Beyond T2 with three-electron density matrices: germane (GeH₄), (8e, 8o)

The model geometry is Td, with these bond lengths in Å: each Ge–H 1.53. H is the Coulomb Hamiltonian of 8 electrons in the 8 natural orbitals of a ¹A₁ CASSCF/cc-pVDZ solution, with 14 inner orbitals (7 a₁, 1 a₂, 3 b₁, 3 b₂) kept full. This finite model is defined by its integrals in double precision, and its lower bounds say nothing about the continuum.

Orbitals (C2v labels; main atomic weights):
1 (a₁): σ(Ge–H); Ge 4s 54%, H 1s 45%
2 (a₁): σ(Ge–H); H 1s 57%, Ge 4p 42%
3 (b₁): σ(Ge–H1, Ge–H2); H1/H2 1s 57%, Ge 4p 42%
4 (b₂): σ(Ge–H3, Ge–H4); H3/H4 1s 57%, Ge 4p 42%
5 (a₁): σ*(Ge–H); H 1s 51%, Ge 4s 45%
6 (a₁): σ*(Ge–H); Ge 4p 55%, H 1s 41%
7 (b₁): σ*(Ge–H1, Ge–H2); Ge 4p 55%, H1/H2 1s 41%
8 (b₂): σ*(Ge–H3, Ge–H4); Ge 4p 55%, H3/H4 1s 41%

The determinant Φ with occupations |22220000⟩ lies at −2077.6425 hartree. E is H's lowest singlet eigenvalue, in millihartree (mEh) from there, and −E will be called the correlation energy. How much of the gap that the two-electron conditions leave do the four three-electron conditions close, and which of them matter?

Energy bounds are rounded outwards (lower ones down, upper ones up). The gaps and percentages that follow come from the printed numbers, except the last sentence's shares, which are rounded to add up to 100%.

⟨H⟩ is linear in the one- and two-electron density matrices (the moments), so its minimum under conditions that every state obeys is a lower bound, here certified in interval arithmetic. The minimizing moments are called the optimum. With annihilators a, occupations n = a†a and their total N, ⟨B†B⟩ ≥ 0 for any linear combination B of monomials aa (D), a†a† (Q) or a†a (G). For aaa (T1) or a†aa (T2), the three-electron terms cancel in ⟨B†B + BB†⟩ ≥ 0. The moments are spin-invariant, and obey the sum rules ⟨X(N − 8)⟩ = ⟨XS_z⟩ = 0 for X = 1 or a†a.

Full CI (492 ¹A₁ functions) gives a state Ψ with the leading weights |22220000⟩ 0.955, |21121010⟩ 0.0035, |21211001⟩ 0.0035, |22020020⟩ 0.0033, |22200002⟩ 0.0033, |21120110⟩ 0.0032. Ψ proves E ≤ −58.9429 and is numerically exact, so a lower bound's gap to that is its own slack. With two-electron moments alone:
conditions | E ≥ | gap | gap over −E | seconds
DQG | −70.50 | 11.5571 | 20% | 0.2
DQG+T1 | −60.832 | 1.8891 | 3.2% | 0.4
DQG+T1+T2 | −59.0148 | 0.0719 | 0.12% | 2.2

T1 and T2 each ask only that a sum of two squares be positive. With three-electron moments as further unknowns, each square can be held positive alone: ⟨B†B⟩ ≥ 0 for B of type aaa (D3) and a†a†a† (Q3), which add up to T1, and a†aa (E3) and a†a†a (F3), which add up to T2. The sum rules, now also with X = a†a†aa, tie the 56 electron triples to the 28 pairs. The unknowns grow from 352 to 4,488, and the new conditions are matrices of these sizes, by spatial symmetry.
operators | a₁ | a₂ | b₁ | b₂
D3, Q3, spin 1/2 | 52 | 32 | 42 | 42
D3, Q3, spin 3/2 | 12 | 16 | 14 | 14
E3, F3, spin 1/2 | 160 | 96 | 128 | 128
E3, F3, spin 3/2 | 64 | 48 | 56 | 56

Each line below adds some of them to DQG+T1+T2. An eigenvalue is the least value of a condition's mean square over B with coefficients of norm 1, and the last column has those below −10⁻⁵ of the conditions left out, at the optimum found. That optimum is uncertified. Its three-electron moments do not enter ⟨H⟩ and need not be unique, so one violated inequality can sometimes be mended at no cost, even where the whole condition cannot.
added | E ≥ | gap over −E | share of the DQG+T1+T2 gap closed | seconds | eigenvalues
D3 and Q3 | −59.0125 | 0.12% | 3.2% | 66 | E3 −0.00088, F3 −0.00095
E3 | −58.9787 | 0.061% | 50% | 72 | Q3 −0.00025, F3 −0.00034
F3 | −58.9773 | 0.058% | 52% | 71 | D3 −0.00044, E3 −0.00072
E3 and F3 | −58.9506 | 0.013% | 89% | 80 | –
all four | −58.9503 | 0.013% | 90% | 78 | –

With D3 and Q3, the optimum violates F3, for example on orbitals 1, 2 [σ(Ge–H)], 3 [σ(Ge–H1, Ge–H2)], 7 [σ*(Ge–H1, Ge–H2)] and 8 [σ*(Ge–H3, Ge–H4)]. Take B₁ = a†₁↑a†₂↑a₇↓ and B₂ = a†₃↑a†₈↑a₈↓.
rounded mean of | Ψ | optimum
B₁†B₁ = (1−n₁↑)(1−n₂↑)n₇↓ = n₇↓ − n₁↑n₇↓ − n₂↑n₇↓ + n₁↑n₂↑n₇↓ | 0.000030 | 0.000052
B₂†B₂ = (1−n₃↑)(1−n₈↑)n₈↓ | 0.000069 | 0.000037
B₁†B₂ = a†₇↓a₂↑a₁↑a†₃↑a†₈↑a₈↓ = −a†₃↑a†₇↓a†₈↑a₈↓a₂↑a₁↑ | 0.000002 | −0.000072
In the last column the cross term's size exceeds the Cauchy–Schwarz limit √(0.000052×0.000037) = 0.000044. For B = B₁ + B₂, ⟨B†B⟩ = 0.000052 + 0.000037 − 2×0.000072 = −0.000055, against 0.000103 in Ψ. T2 lets this pass, because the optimum's ⟨BB†⟩ is about 0.98, which makes up for it. Imposing this 2×2 block alone gains next to nothing.

With F3, the optimum violates E3, for example on orbitals 6 [σ*(Ge–H)], 7 [σ*(Ge–H1, Ge–H2)] and 8 [σ*(Ge–H3, Ge–H4)]. Take B₁ = a†₈↓a₇↑a₆↑ and B₂ = a†₇↓a₈↑a₆↑.
rounded mean of | Ψ | optimum
B₁†B₁ = n₆↑n₇↑(1−n₈↓) = n₆↑n₇↑ − n₆↑n₇↑n₈↓ | 0.00012 | 0.00014
B₂†B₂ = n₆↑(1−n₇↓)n₈↑ | 0.00012 | 0.00014
B₁†B₂ = −n₆↑a†₇↑a†₇↓a₈↓a₈↑ | −0.00001 | −0.00025
In the last column the cross term's size exceeds the Cauchy–Schwarz limit √(0.00014×0.00014) = 0.00014. For B = B₁ + B₂, ⟨B†B⟩ = 0.00014 + 0.00014 − 2×0.00025 = −0.00022, against 0.00022 in Ψ. T2 lets this pass, because the optimum's ⟨BB†⟩ is about 0.014, which makes up for it. Imposing this 2×2 block alone gains next to nothing.

The optima can be compared with Ψ. In this selection, n with no arrow counts both spins, and S is an orbital's spin.
rounded mean of | Ψ | all four | DQG+T1+T2 | DQG
n₁ | 1.987 | 1.987 | 1.987 | 1.975
n₂, n₃, n₄ | 1.974 | 1.974 | 1.974 | 1.973
n₅ | 0.032 | 0.032 | 0.032 | 0.029
n₆, n₇, n₈ | 0.020 | 0.020 | 0.020 | 0.026
a†₇↑a†₇↓a₃↓a₃↑ | −0.058 | −0.058 | −0.058 | −0.066
a†₅↑a†₅↓a₂↓a₂↑ | −0.042 | −0.042 | −0.042 | −0.053
a†₆↑a†₆↓a₂↓a₂↑ | −0.035 | −0.035 | −0.035 | −0.016
S₂·S₃ | −0.005 | −0.005 | −0.005 | −0.005
S₅·S₆ | −0.005 | −0.005 | −0.005 | −0.003

So −58.9503 ≤ E ≤ −58.9429. The three-electron conditions divide the gap by about 0.0719/0.0074 = 9.7, for 35 times the run time. What is left is the sum of the certificate's squares in Ψ. In the one found, before rounding, E3 holds 52%, F3 holds 42%, D3 holds 4% and the others 2%.